The second electron miniband of a nonpolar ZnO/MgZnO superlattice with seven layers in 10.8 nm

At zero in-plane momentum, an electron's envelope u(z) has H = −(d/dz) p (d/dz) + V, with p = (38.1/m) meV nm² for a relative mass m. These model layers repeat without end:

layer | material | d (nm) | V (meV) | m
1 | Mg0.3Zn0.7O | 0.5 | 420 | 0.3
2 | ZnO | 3.5 | 0 | 0.24
3 | Mg0.3Zn0.7O | 1 | 420 | 0.3
4 | ZnO | 2.5 | 0 | 0.24
5 | Mg0.3Zn0.7O | 0.8 | 420 | 0.3
6 | ZnO | 2 | 0 | 0.24
7 | Mg0.1Zn0.9O | 0.5 | 140 | 0.26

Enclose miniband 2 for all Bloch vectors, in meV.

All bounds are rounded outwards (lower ones down, upper ones up). Widths, gaps and percentages come from the printed bounds.

A free (Neumann) cut lets u jump, so it can only lower the levels. A hard (Dirichlet) one forces u = 0, and can only raise them. Neither leaves any dependence on the Bloch vector. Cutting all seven interfaces leaves boxes with levels V + p(jπ/d)², from j = 0 if free and j = 1 if hard. Here p ≈ 127, 159, 127, 159, 127, 159, 146.54 and pπ²/d² ≈ 5014, 128, 1253, 251, 1958, 392, 5785. Rounded outwards, the free levels start 0, 0, 0 and the hard ones 128, 251, 392.

Cutting through the middles of layers 1, 3 and 5 leaves three wells.

between layers | lowest free levels ≥ | lowest hard levels ≤
1 and 3 | 45.2, 199.9 | 85.4, 342.4
3 and 5 | 76.6, 316.4 | 134.2, 540.8
5 and 1 | 82.6 | 159.4

Sorted, these put miniband 2 in [76.6, 134.2] and miniband 3 above 82.6, which doesn't separate them.

Each level is certified by a count. A layer's solution with end values u and w gives ⟨H − E⟩ = a(u² + w²) − 2buw, where q = √(|E − V|/p), a = pq cot qd and b = pq/sin qd (hyperbolic if E < V). Adding these forms gives an exact Schur complement, a cyclic matrix in which neighbouring interfaces couple by −b (the last by +b if u is antiperiodic). So the levels below E number Σ ⌊qd/π⌋, over layers with E > V, plus that matrix's negative pivots (Wittrick–Williams).

By Floquet theory the bottom of miniband 2 is the second antiperiodic level. At E = 88.2, with p and q unrounded in the later columns:

layer | E − V | q | qd | a | b
1 | −331.8 | 1.6164 | 0.808 | 307.033 | 228.321
2 | 88.2 | 0.7454 | 2.609 | −200.681 | 232.969
3 | −331.8 | 1.6164 | 1.616 | 222.139 | 84.894
4 | 88.2 | 0.7454 | 1.863 | −35.653 | 123.584
5 | −331.8 | 1.6164 | 1.293 | 238.713 | 121.841
6 | 88.2 | 0.7454 | 1.491 | 9.491 | 118.709
7 | −51.8 | 0.5946 | 0.297 | 301.660 | 288.804

From the interface before layer 1, the diagonal is 608.693, 106.352, 21.458, 186.486, 203.060, 248.204, 311.151 and the corner entry 288.804. These rounded entries have pivots 609, 20.7, −2599, 189, 122, 127, 0.14, of the same signs as the exact ones, so the count is 0 + 1 = 1 and the bottom is above 88.2.

The top of miniband 2 is the second periodic level. At E = 96.6:

layer | E − V | q | qd | a | b
1 | −323.4 | 1.5958 | 0.798 | 305.74 | 228.93
2 | 96.6 | 0.7801 | 2.730 | −283.86 | 309.70
3 | −323.4 | 1.5958 | 1.596 | 220.04 | 85.70
4 | 96.6 | 0.7801 | 1.950 | −49.37 | 133.31
5 | −323.4 | 1.5958 | 1.277 | 236.87 | 122.62
6 | 96.6 | 0.7801 | 1.560 | 1.32 | 123.84
7 | −43.4 | 0.5442 | 0.272 | 300.27 | 289.49

From the interface before layer 1, the diagonal is 606.01, 21.88, −63.82, 170.67, 187.50, 238.19, 301.59 and the corner entry −289.49. These rounded entries have pivots 606, −64.6, 1421, 166, 80.1, 50.5, −1.7, of the same signs as the exact ones, so the count is 0 + 2 = 2 and the top is below 96.6.

Bisecting on the same count gives the levels for each choice of cut:

cut at | bottom ≥ | top ≤ | excess over the last row's width | time
every interface | 0 | 251 | 2906% | –
every barrier | 76.6 | 134.2 | 590% | 0.3 s
middle of layer 1 only | 84.3 | 96.6 | 47% | 93 ms on average
middle of layer 2 only | 61.9 | 121.2 | 610% | –
middle of layer 3 only | 83.4 | 98.8 | 84% | –
middle of layer 4 only | 85.2 | 115.0 | 257% | –
middle of layer 5 only | 86.0 | 117.4 | 276% | –
middle of layer 6 only | 87.4 | 102.3 | 78% | –
middle of layer 7 only | 62.6 | 98.3 | 328% | –
no cut | 88.21 | 96.56 | – | 81 ms

The free cut in layer 3 loses about 4.8 at the bottom. Adding γu² just after it and subtracting γu² just before it changes nothing in the uncut crystal, but makes the bound 87.04 at γ = 66, 88.20 at γ = 130 and 80.28 at γ = 260 meV nm. These γ are chosen from the uncut crystal's edge state, as about half, once and twice its p(du/dz)/u ≈ 132 there.

With no cut, the bottom is also at most 88.22 and the top at least 96.55, so the width lies in [8.33, 8.35]. Miniband 1 ends in [59.91, 59.92], so the gap below lies in [28.29, 28.31]. Miniband 3 starts in [123.16, 123.17], so the gap above lies in [26.60, 26.62].